Ground state of 20 particles with the Coulomb repulsion 1/r on an open cylinder

20 identical classical particles lie on the cylinder ρ = 1, 0 ≤ z ≤ 1 (ρ is the distance from the z axis). Each of the 190 pairs adds v = 1/r, with r the straight-line distance. Enclose the lowest energy E₀ over all configurations.

Bounds, including the cost of any other n, are rounded outwards (lower ones down, upper ones up). Gaps come from the printed bounds.

The tangent in r² at r = 1.62 gives v ≥ 0.92592 − 0.11761r² (rounded outwards). All points lie in a ball of squared radius 1.25, so Σ_pairs r² ≤ 500, and E₀ ≥ 117.1. A regular 20-gon at ρ = 1 has the distances 0.313, 0.618, 0.908, 1.176, 1.414, 1.618, 1.782, 1.902, 1.975, 2. Unrounded, they give v = 3.196, 1.618, 1.101, 0.8507, 0.7071, 0.6180, 0.5612, 0.5257, 0.5062, 0.5000, so E₀ ≤ 198.7.

The best of 600 numerical descents (point group D10d), with its particles grouped by place on the meridian, and with distances and energies from the unrounded positions:
particles | ρ | z | azimuths φ (°) | nearest r | Σv within
10 | 1 | 0 | 0 36 72 108 144 180 216 252 288 324 | 0.618 | 38.62450
10 | 1 | 1 | 18 54 90 126 162 198 234 270 306 342 | 0.618 | 38.62450
Pairs between rows add 64.26222. The total, verified and rounded up, gives E₀ ≤ 141.5113.

Let K(x, x′) = Σ_m K_m(s, s′) cos m(φ − φ′), s being the place on the meridian. If each K_m is a positive semidefinite form in a few functions of s, then Σ_ij K, with i = j included, is a sum of squares. Subtracting it and sharing the one-body terms among the pairs gives E₀ ≥ 190 min [v − 2K(x, x′) + W(x) + W(x′)] with W = −K(x, x)/19. With functions adapted to the trial configuration above, a semidefinite program picks K at sampled positions, and the minimum is then bounded rigorously on small cells that cover all positions. Its dual, the relaxed optimum, is a pair distribution that no configuration need have. The table gives its (uncertified) particle count and mean z in zones cut midway between the rows above. Gaps are relative to 20a|v′(a)| = 32.4, with a = 0.618 the median nearest distance.
functions for m = 0, 1, … | relaxed optimum | lower bound | gap | seconds
3 2 2 1 | 9.99 at ≈0, 10.01 at 1 | 133.47 | 25% | 5.1
4 3 2 2 2 1 | 10 at ≈0, 10 at 1 | 138.99 | 7.8% | 5.5
5 4 4 3 3 3 2 2 | 10 at ≈0, 10 at 1 | 141.389 | 0.38% | 5.6
6 5 5 5 5 5 4 4 4 3 2 2 | 10 at ≈0, 10 at 1 | 141.5079 | 0.010% | 6.8

A harmonic costs nothing on a thin ring where its own sum vanishes. On the trial's first row of 10, the unrounded angles give Σ_ij cos m(φ − φ′) = 0, 0, 0, 0, 0, 0, 0, 0, 0, 100, 0 for m = 1 to 11. Most of the best kernel's gap of 0.0034 is lost in passing from sampled positions to whole cells.

The number n of particles with z < 0.5 is 10 in the trial and 10 in the best kernel's relaxed optimum. Once n is fixed, pairs with two, one or no particles there can have separate minima. For n = 10 a new kernel gives 45 × 0.7369481 + 100 × 0.7518449 + 45 × 0.7369252 ≥ 141.5087. One more kernel is made for n = 0 to 9 together and one for n = 11 to 20 together (17 s in all), and each n takes the best bound from any kernel, the earlier ones included:
n | E, at least
0 to 7 | 144.4708
8 | 143.3132
9 | 142.1132
10 | 141.5087
11 | 142.1149
12 | 143.3382
13 to 20 | 144.5704
Every ground state thus has n = 10, and any other n costs at least 0.6 more. In all, 141.5087 ≤ E₀ ≤ 141.5113, a gap of 0.0080% against the tangent's 75%.